The terms of spin 0 of g¹⁴ with Coulomb repulsion on a sphere: a test of Hund's first rule by pair counting

14 electrons occupy the 18 states of one l = 4 shell, without spin–orbit coupling. With n_λ the number of pairs of orbital angular momentum λ,
H = 100 n₀ + 17 n₁ + 20 n₂ − 7 n₃ − n₄ − 17 n₅ − 6 n₆ − 18 n₇ + 20 n₈,
scaled and rounded from Coulomb repulsion on a sphere's surface, less its monopole part. Bound E, the lowest of the 42 terms of spin 0, and compare it with the term that Hund's rules pick.

Bounds are rounded outwards (lower ones down, upper ones up), the certificate's collected terms down, and the distance to Hund's term up. Gaps and percentages come from the printed numbers.

Hund's term ⁵N occurs once and contains the determinant with m = 4, …, −4 up and m = 4, 3, 2, 1, 0 down. That has n₀ = 5/9, n₁ = 5, n₂ = 25/9, n₃ ≈ 12.17, n₄ = 5, n₅ ≈ 20.02, n₆ = 65/9, n₇ ≈ 28.81 and n₈ = 85/9, so, from the unrounded numbers, E(⁵N) ≈ −607.43. Likewise m = 4, 3, 2, 1, 0, −1, −2 up and m = 4, 3, 2, 1, 0, −1, −2 down is a ¹T state with n₀ = 5/9, n₁ = 5, n₂ = 25/9, n₃ = 35/3, n₄ = 5, n₅ = 55/3, n₆ = 346/45, n₇ = 28 and n₈ = 539/45, so E ≤ −512.8.

Minimizing ⟨H⟩ over mean n_λ ≥ 0, under conditions that every state obeys, bounds E from below. Of the 91 pairs, spin 0 makes Y = n₁ + n₃ + n₅ + n₇ = S(S + 1)/2 + 3·14·12/8 = 63 triplets. So E ≥ −1302.0, at n₆ = 28 and n₇ = 63. The squares of the charge and spin multipoles of rank k ≤ 8 can't be negative: G_k = 14 + 2 Σ R_k n_λ ≥ 0 and G′_k = 42 + 2 (Σ_(λ odd) − 3 Σ_(λ even)) R_k n_λ ≥ 0, with the 6j symbol R_k = 9(−1)^λ{4 4 λ; 4 4 k}. The four holes form pairs too. In a channel of w = 2λ + 1 (singlet) or 3(2λ + 1) (triplet) states, reordering the operators counts h_λ = n_λ + w(1 − 2·14/18) ≥ 0 of them, so n₀ ≥ 5/9, n₁ ≥ 5, n₂ ≥ 25/9, n₃ ≥ 35/3, n₄ ≥ 5, n₅ ≥ 55/3, n₆ ≥ 65/9, n₇ ≥ 25 and n₈ ≥ 85/9. With v particles unpaired (the seniority), the quasi-spin Casimir gives n₀ = (14 − v)(6 − v)/36. The levels divide into 1 with v = 0, 4 with v = 2 and 37 with v = 4, so n₀ ≤ 7/3.

Each step imposes the violated condition that raises the bound most. Only the closest runners-up are named, and bounds come from the unrounded minima.
1. G₂ = 14 + (1540 n₀ + 1309 n₁ + 883 n₂ + 334 n₃ − 230 n₄ − 665 n₅ − 791 n₆ − 392 n₇ + 784 n₈)/770 is −46.8 there. Imposing G₂ ≥ 0 gives E ≥ −853.6, at n₃ ≈ 28.04, n₄ = 28 and n₇ ≈ 34.96. In its place, n₈ ≥ 85/9 would give −1056.5, n₁ ≥ 5 would give −1127.0 and n₃ ≥ 35/3 would give −1173.7.
2. G₄ = 14 + (2002 n₀ + 1001 n₁ − 299 n₂ − 949 n₃ − 467 n₄ + 581 n₅ + 721 n₆ − 784 n₇ + 196 n₈)/1001 is −53.0 there. Imposing G₄ ≥ 0 gives E ≥ −661.3, at n₁ ≈ 3.13, n₃ ≈ 47.14, n₅ = 917/72 and n₆ = 28. In its place, n₅ ≥ 55/3 would give −759.5, G′₇ (which was −53) would give −773.8 and n₈ ≥ 85/9 would give −800.4.
3. Imposing n₀ ≥ 5/9 gives E ≥ −626.6, at n₀ = 5/9, n₁ ≈ 2.34, n₃ ≈ 47.39, n₅ ≈ 13.27 and n₆ = 247/9. In its place, n₈ ≥ 85/9 would give −637.0.
4. Imposing n₈ ≥ 85/9 gives E ≥ −601.7, at n₀ = 5/9, n₃ ≈ 34.32, n₅ ≈ 18.39, n₆ = 18, n₇ ≈ 10.30 and n₈ = 85/9. In its place, G₈ (which was −13) would give −607.9.
5. Imposing n₂ ≥ 25/9 gives E ≥ −593.0, at n₀ = 5/9, n₂ = 25/9, n₃ = 938/33, n₅ ≈ 19.75, n₆ = 137/9, n₇ ≈ 14.82 and n₈ = 85/9. In its place, G′₁ (which was −54) would give −595.7.
6. G′₄ = 42 − (6006 n₀ − 1001 n₁ − 897 n₂ + 949 n₃ − 1401 n₄ − 581 n₅ + 2163 n₆ + 784 n₇ + 588 n₈)/1001 is −24.4 there. Imposing G′₄ ≥ 0 gives E ≥ −589.5, at n₀ = 5/9, n₂ = 25/9, n₃ ≈ 26.03, n₄ ≈ 5.14, n₅ ≈ 23.93, n₆ ≈ 10.09, n₇ ≈ 13.04 and n₈ = 85/9. In its place, n₄ ≥ 5 would give −589.6.
7. Imposing n₁ ≥ 5 gives E ≥ −586.1, at n₀ = 5/9, n₁ = 5, n₂ = 25/9, n₃ ≈ 11.18, n₄ ≈ 5.14, n₅ ≈ 15.60, n₆ ≈ 10.09, n₇ ≈ 31.22 and n₈ = 85/9. In its place, G₇ (which was −16) would give −587.0.
8. Imposing n₃ ≥ 35/3 gives E ≥ −581.3, at n₀ = 5/9, n₁ = 5, n₂ = 25/9, n₃ = 35/3, n₄ ≈ 4.87, n₅ ≈ 16.35, n₆ ≈ 10.35, n₇ ≈ 29.98 and n₈ = 85/9. In its place, n₅ ≥ 55/3 would give −583.8.
9. Imposing n₅ ≥ 55/3 gives E ≥ −574.5, at n₀ = 5/9, n₁ = 5, n₂ = 25/9, n₃ = 35/3, n₄ ≈ 5.84, n₅ = 55/3, n₆ ≈ 9.39, n₇ = 28 and n₈ = 85/9. In its place, G₃ (which was −3.4) would give −576.2.
Now all 26 hold. For a certificate, subtract the conditions with rounded multipliers, collect terms, and give all 91 pairs the lowest coefficient:
H ≥ H − 6.8627 G₂ − 85.225 h₀ − 11.963 h₈ − 11.08 h₂ − 19.84 h₁ − 4.5294 h₃ − 3.4332 h₅ + 15.556 (Y − 63)
≥ −670.012 + 1.049 n₀ + 1.049 n₁ + 1.050 n₂ + 1.049 n₃ + 1.049 n₄ + 1.049 n₅ + 1.049 n₆ + 1.049 n₇ + 1.049 n₈
≥ −670.012 + 91·1.049 ≥ −574.6. The unrounded certificate, which isn't printed, proves the stronger −574.5.

The best S = 0 vector in 104 determinants, with n_λ ≈ 0.56, 5.05, 3.10, 11.88, 6.14, 18.84, 8.74, 27.22, 9.46, gives E ≤ −559.3. Its excess of 15.3 over −574.6 comes from the certificate's terms (multiplier times value in the unrounded state), led by 6.8627·1.10 for G₂ (49%), 11.08·0.322 for h₂ (23%), 3.4332·0.506 for h₅ (11%), 19.84·0.0546 for h₁ (7%) and 4.5294·0.218 for h₃ (6%). The other 4% is rounding and smaller terms. The linear program (5 ms) leaves a gap of 32% of 48.2, that vector's distance to ⁵N. For O cubic in the fermion operators, O†O + OO† ≥ 0 has no three-body part. These T1 and T2 conditions (0.1 s) raise the bound to −569.6 (gap 21%).
So 37.8 ≤ E − E(⁵N) ≤ 48.2, with the lower bound from the run with T1 and T2, whose own certificate isn't printed. The terms of spin 0 obey Hund's first rule, as is proved from step 4 on.

Lower and upper bounds on the lowest term of each spin, measured from ⁵N:
S | how many | linear program | + T1, T2 | at most
2 | 12 | −6.0 | −3.2 | 0.0
1 | 50 | 18.1 | 23.2 | 30.7
0 | 42 | 32.9 | 37.8 | 48.2
The ground state has S = 2, and a change of spin costs at least 23.2.